Ising model on the stretched triangular lattice: how to share the energy among clusters

The infinite stretched triangular lattice consists of the integer points (x, y) with x + y even, with metric R² = x² + 5y². Each site has a spin σ = ±1, and H = Σ J σᵢσⱼ − Σ h σᵢ, counting each pair once, with couplings labelled by symmetry class.

class | R² | example | pairs per site
1 | 4 | (0,0) to (2,0) | 1
2 | 6 | (0,0) to (1,1) | 2
3 | 14 | (0,0) to (3,1) | 2

Bound the ground-state energy per site, E₀, for (J₁, J₂, J₃, h) = (4, 1, 1, 9), (4, 2, 1, 10) and (3, 2, 2, 8).

With spatial averages M = ⟨σ⟩ and C = ⟨σᵢσⱼ⟩, the energy per site is E = J₁C₁ + 2J₂C₂ + 2J₃C₃ − hM. If a cluster's energy ε averages to E over its symmetry images, then E₀ ≥ min ε. Equal shares divide each coefficient by the number of such terms in the cluster. Optimized shares, from a linear program, move weight between terms that are congruent under the lattice's symmetries. Consistent marginals also allow differences of congruent products that are not in H, which average to zero too. Every bound is checked exactly on all states. The clusters need not be nested, and a site's letter also stands for its value.

sites | cluster | terms in M, C₁, C₂, C₃ | states up to symmetry
4 | a (0,0), b (2,0), c (−1,1), d (1,1) | 4, 2, 3, 1 | 10
6 | a (1,−1), b (−2,0), c (0,0), d (2,0), e (4,0), f (1,1) | 6, 3, 4, 4 | 30
7 | a (0,0), b (2,0), c (−1,1), d (1,1), e (3,1), f (0,2), g (2,2) | 7, 4, 8, 4 | 48
10 | a (−2,0), b (0,0), c (2,0), d (−3,1), e (−1,1), f (1,1), g (3,1), k (−2,2), l (0,2), m (2,2) | 10, 7, 12, 8 | 312
12 | a (−1,−1), b (1,−1), c (3,−1), d (−4,0), e (−2,0), f (0,0), g (2,0), k (4,0), l (6,0), m (−1,1), o (1,1), p (3,1) | 12, 9, 12, 12 | 1200

The 4-site cluster can be checked by hand. The table below lists its states up to symmetry, with their sums of the terms in M, C₁, C₂, C₃, and their energies.
For (4, 1, 1, 9), equal shares for (M, C₁, C₂, C₃) are (−9/4, 2, 2/3, 2), which gives ε₁ ≥ −35/6. Adding (1/2)(a + d) − (1/2)(b + c) + (1/12)(ac + bd) − (1/6)ad, which averages to 0, gives ε₁′ ≥ −5.
For (4, 2, 1, 10), equal shares are (−5/2, 2, 4/3, 2), which gives ε₂ ≥ −17/3. Adding (1/3)(a + d) − (1/3)(b + c), which averages to 0, gives ε₂′ ≥ −5.
For (3, 2, 2, 8), equal shares are (−2, 3/2, 4/3, 4), which gives ε₃ ≥ −20/3. Adding (a + d) − (b + c) + (1/6)(ac + bd) − (1/3)ad, which averages to 0, gives ε₃′ ≥ −5.

abcd | sums of its terms | 12ε₁ | ε₁′ | 6ε₂ | 3ε₂′ | 6ε₃ | ε₃′
++++ | 4, 2, 3, 1 | −12 | −1 | 0 | 0 | 18 | 3
+++− | 2, 0, −1, 1 | −38 | −4 | −26 | −15 | −8 | −3
++−+ | 2, 0, 1, −1 | −70 | −5 | −34 | −15 | −40 | −5
++−− | 0, 2, −3, −1 | 0 | 0 | −12 | −6 | −30 | −5
+−+− | 0, −2, 1, −1 | −64 | −5 | −28 | −14 | −34 | −5
+−−+ | 0, −2, −1, 1 | −32 | −1 | −20 | −6 | −2 | 3
+−−− | −2, 0, −1, 1 | 70 | 7 | 34 | 19 | 40 | 9
−++− | 0, −2, −1, 1 | −32 | −5 | −20 | −14 | −2 | −5
−+−− | −2, 0, 1, −1 | 38 | 2 | 26 | 11 | 8 | −1
−−−− | −4, 2, 3, 1 | 204 | 17 | 120 | 60 | 114 | 19

For (4, 1, 1, 9), take σ = −1 only where x ≡ 0, 1 mod 5 (5-site cell). Its moments (M, C₁, C₂, C₃) are (1/5, −3/5, 1/5, −3/5), so E₀ ≤ −5. The table gives a lowest state of each cluster under equal shares, and its lower bounds. Gaps, in brackets, are relative to the ordering energy (a uniformly random configuration’s energy minus this one’s), 5. Consistent marginals gain nothing over optimized shares on these clusters.

sites | lowest state | equal | optimized
4 | ++−+ | −35/6 (17%) | −5
6 | ++−+−+ | −7 (40%) | −17/3 (13%)
7 | ++−+−++ | −41/7 (17%) | −5
10 | +−+++−++−+ | −713/105 (36%) | −5
12 | +−++−+−+−+−+ | −11/2 (10%) | −5

So E₀ = −5. On 4 sites equal shares pick ++−+, which, averaged over the cluster's symmetries, gives ⟨b⟩ = 0 but ⟨a⟩ = 1, although these are congruent.

For (4, 2, 1, 10), take σ = −1 only at (0,0), with periods (4,0), (2,2) (4-site cell). Its moments are (1/2, 0, 0, 0), so E₀ ≤ −5. Gaps, in brackets, are relative to the ordering energy, 5. Consistent marginals gain nothing over optimized shares on these clusters.

sites | lowest state | equal | optimized
4 | ++−+ | −17/3 (13%) | −5
6 | ++−+−+ | −22/3 (47%) | −20/3 (33%)
7 | ++−+−++ | −44/7 (26%) | −5
10 | +−+++−++−+ | −137/21 (30%) | −5
12 | ++++−+−−++++ | −53/9 (18%) | −5

So E₀ = −5.

For (3, 2, 2, 8), take σ = −1 only where x ≡ 0 mod 2 (2-site cell). Its moments are (0, 1, −1, −1), so E₀ ≤ −5. Gaps, in brackets, are relative to the ordering energy, 5. Consistent marginals gain nothing over optimized shares on these clusters.

sites | lowest state | equal | optimized
4 | ++−+ | −20/3 (33%) | −5
6 | −++++− | −23/3 (53%) | −19/3 (27%)
7 | ++−+−++ | −52/7 (49%) | −5
10 | +++−−−−+++ | −33/5 (32%) | −5
12 | ++++−−−−++++ | −19/3 (27%) | −5

So E₀ = −5.

The linear programs for the two largest clusters took 0.2 s on 10 sites and 1 s on 12 sites.